Sums of squares for the gap of a qubit chain with a matrix-product ground state

On an infinite chain with the states |0⟩, |1⟩, Ω has amplitudes ⋯A(s₁)A(s₂)⋯, where
A(0) = [[1,1], [−2,1]]
A(1) = [[1,−1], [−1,−2]]
In H = Σhᵢ, each h projects 3 adjacent sites on the kernel of their density matrix in Ω. Bound the bulk gap Δ.

All bounds are rounded outwards (lower ones down, upper ones up). The percentage width comes from the printed bounds, as does the percentage after “at least”, which is rounded down.

The entries of A(s₁)A(s₂)A(s₃) give the 3-site states that occur in Ω:
(1,1): −5|000⟩ − 3|001⟩ + 6|010⟩ + 3|011⟩ + 3|100⟩ + 3|101⟩ + |111⟩
(1,2): |000⟩ − 3|001⟩ − 3|010⟩ + 6|011⟩ + 3|100⟩ − 3|101⟩ + 3|110⟩ − 4|111⟩
(2,1): −2|000⟩ − 3|001⟩ − 3|010⟩ − 3|011⟩ + 9|100⟩ + 6|101⟩ − 9|110⟩ − 4|111⟩
(2,2): −5|000⟩ + 6|001⟩ − 3|010⟩ + 3|011⟩ + 3|101⟩ + 6|110⟩ − 11|111⟩
They span 4 of 8 dimensions. Products of length 2 span all 2×2 matrices and 3 sites have exactly 4 zero-energy states. So on any longer stretch those differ only by their end indices, and Ω is the infinite chain's only one. The range of h is the orthogonal complement, spanned by these vectors:
|001⟩ + 2|011⟩ − |100⟩ − 2|110⟩
3|000⟩ − |001⟩ + |011⟩ − |100⟩ + 4|101⟩ + |110⟩
4|001⟩ − |010⟩ + 2|011⟩ + 3|100⟩ + 3|111⟩
3|000⟩ + 2|001⟩ + 5|010⟩ − 2|011⟩ + 3|100⟩ − 3|101⟩ − 3|111⟩

The transfer map E(X) = ΣA(s)XA(s)ᵀ is [[2,0,0,2], [−3,−1,−1,3], [−3,−1,−1,3], [5,0,0,5]] on X₁₁,X₁₂,X₂₁,X₂₂. From (x + 2)x²(x − 7) = 0 its top eigenvalue is λ = 7, with left eigenvector L = diag(1, 1) and right R = [[2,1], [1,5]]. The next in modulus is −2, so the correlation length is 0.798.

One site has density matrix [[18,−6], [−6,31]]/49. A single mode Σₓe^(ikx)(Oₓ − ⟨O⟩)Ω is orthogonal to Ω, so Δ is at most its energy f/S, where f and S are the Fourier sums over all x of ⟨O₀†HOₓ⟩ and of the connected Cₓ = ⟨O₀†Oₓ⟩. Cₓ and S come from unrounded values. Leaving out each O that repeats a bound:
O | ⟨O⟩ | C₀, C₁, C₂ | f | k | S | Δ ≤
|0⟩⟨0| | 18/49 | 558/2401, 117/2401, 36/2401 | 0.444 + 0.149 cos k + 0.0499 cos 2k | π/3 | 0.273 | 1.81
|0⟩⟨1| | −6/49 | 0.618, −162/2401, 81/2401 | 1.037 + 0.1108 cos k − 0.003419 cos 2k | π | 0.8471 | 1.09
|1⟩⟨0| | −6/49 | 846/2401, −162/2401, 81/2401 | 0.607 + 0.0425 cos k + 0.00832 cos 2k | π | 0.582 | 0.985
Optimizing a plane wave of one tensor B that replaces the A's on 1, 2, 3, 4, 5, 6 sites (4, 8, 16, 32, 64, 128 parameters, 0.09 s) gives Δ ≤ 0.465706, 0.465697, 0.465696, 0.465696, 0.465696, 0.465696 at k = π.

A short certificate, checked exactly, is M = 0.5{h₁,h₂} + 0.5{h₂,h₃} + {h₁,h₃} + 0.15h₁ + 0.3h₂ + 0.13h₃ ≥ 0, with h² = h. The anticommutators have total weight 1 at each distance up to 2, as in H², and farther terms commute and have products ≥ 0. So the translates of M add up to at most H² − 0.42H, and Δ ≥ 0.42.

Lower bounds. Let εₘ be the least nonzero level of m consecutive terms with open ends. Terms more than 2 apart commute, so their products are ≥ 0, and ‖h‖ ≤ 1. Squaring the block and adding its translates, as Knabe did, then gives Δ ≥ (mεₘ − 2²)/(m − 2), which no length below makes positive. More flexibly, a semidefinite program makes Σᵢⱼhᵢhⱼ/(m − |i − j|) − γΣhᵢ/m + Y⊗1 − 1⊗Y ≥ 0 on the block, where Y acts on the excited states of m − 1 terms, within each class of strings that they connect. Over all translates Y cancels and only distant products are missing, so H² ≥ γH and Δ ≥ γ.
m | largest matrix | εₘ ≥ | unknowns in Y | γ | seconds
3 | 32 | 0.5911 | 78 | 0.46537 | 0.03
4 | 64 | 0.5492 | 406 | 0.465656 | 0.1
5 | 128 | 0.5258 | 1830 | 0.465688 | 2
6 | 256 | 0.5108 | – | not run | 0.04
7 | 512 | 0.5009 | – | not run | 0.2

What mattered at m = 5. Each version of that inequality is limited by a worst block state (uncertified), whose products at distance 0, 1, … add up to about the best γ, in units of its energy. With Y = 0 it has 10, 25, 30, 25, 10% of its energy on successive terms, whereas Y forces equal shares.
version | products by distance | γ
Y = 0 | 1.000, −0.597, 0.006, ≈0, ≈0 | 0.409
no products beyond distance 2 | 1.000, −0.540, 0.005 | 0.465666
full | 1.000, −0.540, 0.005, ≈0, ≈0 | 0.465688

So 0.465688 ≤ Δ ≤ 0.465696, a width of 0.0017% of the upper bound. The level ε₇ exceeds Δ by at least 7.5%. A ring of 14 sites has gap 0.465696 (uncertified).